How low can the energy of HgCl₂ go?

114 nonrelativistic electrons move in the continuum among 3 fixed point nuclei: one of charge 80 and two of charge 17. All Coulomb terms are included. E is the infimum of the ground-state energy, in hartrees, over all positions of the nuclei. Bound it by hand.

Final and intermediate bounds are rounded outwards (lower ones down, upper ones up) unless marked ≈, with the constant K rounded down. Gaps come from the printed bounds.

1. The united atom. Drop every repulsion, and give a nucleus of charge Z the share Z/114 of the kinetic energy. The Hamiltonian becomes an average of bare atoms of charge 114, whose shells fill as 2, 8, 18, 32, 50, 4:
E ≥ −6498·(2 + 8/4 + 18/9 + 32/16 + 50/25 + 4/36) ≥ −65710.

2. The nearest nucleus. The potential is linear in each nuclear charge, so at worst each is 0 or 80. By Baxter's inequality the whole potential energy is at least −Σ 161/dᵢ, where dᵢ is electron i's distance from the nearest nucleus. The kinetic energy at density ρ is at least K∫ρ^(5/3) (Lieb–Thirring), with K = 2.23 (Frank, Hundertmark, Jex and Nam), and Kρ^(5/3) − Wρ ≥ −cW₊^(5/2) with c = 0.4(0.6/K)^(3/2). Here c ≤ 0.0559. For W = 161/d − 161/0.14, ∫W₊^(5/2) ≤ 3·(5π²/4)·161^(5/2)·√0.14 ≤ 4555000, so
E ≥ −0.0559·4555000 − 114·161/0.14 = −771449/2 ≥ −385730.

3. Teller's theorem. By Lieb and Oxford, Σ 1/rᵢⱼ averages at least the Hartree energy D less 1.68∫ρ^(4/3). Since 1.68ρ^(4/3) ≤ 0.08ρ^(5/3) + 0.84²ρ/0.08, that costs 0.84²·114/0.08 ≤ 1006 and leaves K = 2.15, with c ≤ 0.0590. What remains is a Thomas–Fermi functional, in which atoms never bind, so each nucleus can be treated alone. The tangent to D at a cloud that screens Z/r to W = Z/(r(1 + ar)²) costs 0.4Z²a, and ∫W^(5/2) = (35π²/32)Z^(5/2)/√a.
Hg, with a = 3.7: 0.4·80²·3.7 + 0.0590·(35π²/32)·80^(5/2)/√3.7 ≤ 28430
Cl, with a = 2.2: 0.4·17²·2.2 + 0.0590·(35π²/32)·17^(5/2)/√2.2 ≤ 766.0
So E ≥ −28430 − 2·766.0 − 1006 ≥ −30970.

4. Separate atoms as the trial state. For this bound, take the fillings 1s² 2p⁶ 2s² 3d¹⁰ 3s² 3p⁶ 4f¹⁴ 4s² 4p⁶ 4d¹⁰ 5g¹⁸ 5s² and 1s² 2p⁶ 2s² 3d⁷, which needn't be the atom's own. Average over determinants and drop exchange. By Newton's theorem each pair repels by at most ⟨1/r⟩ of its later member, so each subshell sees a point charge Z* and can be hydrogenic. Within a nodeless one there is a further factor 1 − C(4n, 2n)/16ⁿ, at most 5/8 for 1s, 0.73 for 2p, 0.78 for 3d, 0.81 for 4f and 0.83 for 5g. Some combination of hydrogenic 1s, 2s, 3s, 4s and 5s is orthogonal to the 1s, 2s, 3s and 4s already chosen, and serves as 5s with energy at most −Z*²/50; likewise for 2s, 3s, 3p, 4s, 4p and 4d.
Hg 1s²: Z* = 80 − 5/16 = 79.6875, energy −2·79.6875²/2 ≤ −6350
Hg 2p⁶: Z* = 80 − 2 − 2.5·0.73 = 76.175, energy −6·76.175²/8 ≤ −4351
Hg 2s²: Z* = 80 − 8 − 0.5 = 71.5, energy −2·71.5²/8 ≤ −1278
Hg 3d¹⁰: Z* = 80 − 10 − 4.5·0.78 = 66.49, energy −10·66.49²/18 ≤ −2456
Hg 3s²: Z* = 80 − 20 − 0.5 = 59.5, energy −2·59.5²/18 ≤ −393
Hg 3p⁶: Z* = 80 − 22 − 2.5 = 55.5, energy −6·55.5²/18 ≤ −1026
Hg 4f¹⁴: Z* = 80 − 28 − 6.5·0.81 = 46.735, energy −14·46.735²/32 ≤ −955
Hg 4s²: Z* = 80 − 42 − 0.5 = 37.5, energy −2·37.5²/32 ≤ −87
Hg 4p⁶: Z* = 80 − 44 − 2.5 = 33.5, energy −6·33.5²/32 ≤ −210
Hg 4d¹⁰: Z* = 80 − 50 − 4.5 = 25.5, energy −10·25.5²/32 ≤ −203
Hg 5g¹⁸: Z* = 80 − 60 − 8.5·0.83 = 12.945, energy −18·12.945²/50 ≤ −60
Hg 5s²: Z* = 80 − 78 − 0.5 = 1.5, energy −2·1.5²/50 = −0.09
Cl 1s²: Z* = 17 − 5/16 = 16.6875, energy −2·16.6875²/2 ≤ −278.4
Cl 2p⁶: Z* = 17 − 2 − 2.5·0.73 = 13.175, energy −6·13.175²/8 ≤ −130.1
Cl 2s²: Z* = 17 − 8 − 0.5 = 8.5, energy −2·8.5²/8 ≤ −18.0
Cl 3d⁷: Z* = 17 − 10 − 3·0.78 = 4.66, energy −7·4.66²/18 ≤ −8.4
Adding the atoms, E ≤ −17369.09 − 2·434.9 ≤ −18230.

Result: −30970 ≤ E ≤ −18230. Relative to the trial state's total binding, 18230, the gaps are 260% (united atom), 2016% (Baxter and Lieb–Thirring) and 69.9% (Teller). Step 1 isn't extensive: for 4 copies of HgCl₂ the united atom gives −103968·(2 + 8/4 + 18/9 + 32/16 + 50/25 + 72/36 + 98/49 + 128/64 + 48/81) ≈ −1725000, below step 2's −1542920.